Temple and Schur bounds for Cu₃Cr as a centred triangle

Site 1 is Cr³⁺ (s = 3/2); sites 2, 3, 4 are Cu²⁺ (s = 1/2). H = Σ J Sᵢ·Sⱼ over 6 bonds (model values, cm⁻¹):
J = 40 on 2–4
J = 20 on 1–3
J = 11 on 1–2
J = 10 on 1–4, 2–3, 3–4
Bound E(S), the lowest energy of total spin S, and find the ground state's spin.

Bounds are rounded outwards (lower ones down, upper ones up), and the terms of Schur's sum are rounded up. Errors and differences come from the printed numbers.

With S(…) summing spins, H is H₀ = 20 S₁·S₃ + 40 S₂·S₄ + 10 S(1,3)·S(2,4) plus V = S₁·S₂. If S(1,3) and S(2,4) have spins a and b, H₀ has Kambe's levels ε = 5 a(a+1) + 15 b(b+1) + 5 S(S+1) − 75. Also S₁·S₂ ≥ −(1/2)×(3/2 + 1) = −1.25.

By Weyl, a sector's nth level is at least its nth ε − 1.25; ρ is this bound for n = 2. Its first Kambe state has ⟨H⟩ = η ≥ E, where each bond of V adds J × projection factors × the dot product of the groups it joins. V's squared elements w to other states follow from 6j symbols, and only nonzero ones are listed. Temple gives E ≥ η − Σw/(ρ − η) if η < ρ. The Schur complement gives E ≥ L if L < ρ and Σ w/(ε − 1.25 − L) ≤ η − L.

S = 1, 3 multiplets: (a, b) = (1, 0) at ε = −55, (1, 1) at −25, (2, 1) at −5.
  η = −55 + 0 = −55, and ρ = −26.25.
  To (1, 1) at −25: w = 25/32 = 0.78125
  To (2, 1) at −5: w = 5/32 = 0.15625
  Temple: E ≥ −55 − 0.9375/28.75 ≥ −55.0327.
  Schur: L = −55.03035 works, as 0.78125/28.78035 + 0.15625/48.78035 ≤ 0.027146 + 0.003204 = 0.03035 ≤ 0.03035.

S = 0, 1 multiplet: (a, b) = (1, 1) at ε = −35.
  η = −35 + 1×(5/4)×(1/2)×(−2) = −36.25, which is E.

Diagonalization certifies −55.029630 ≤ E(1) ≤ −55.029629. Errors from that upper end, relative to η − E ≈ −55 + 55.029629 = 0.029629, with Schur and Ritz keeping the lowest Kambe states exactly:
  Weyl: ≥ −56.25 (4119%)
  Temple: ≥ −55.0327 (10%)
  1 state: ≥ −55.03035 (2.4%), ≤ −55 (100%)
  2 states: ≥ −55.029638 (0.030%), ≤ −55.0265 (11%)

For other spins Weyl gives E(2) ≥ −16.25 from (2, 0), E(3) ≥ 43.75 from (2, 1). So S = 1 is lowest, by between −36.25 + 55.029629 = 18.779629 and −36.25 + 55.02963 = 18.77963 cm⁻¹.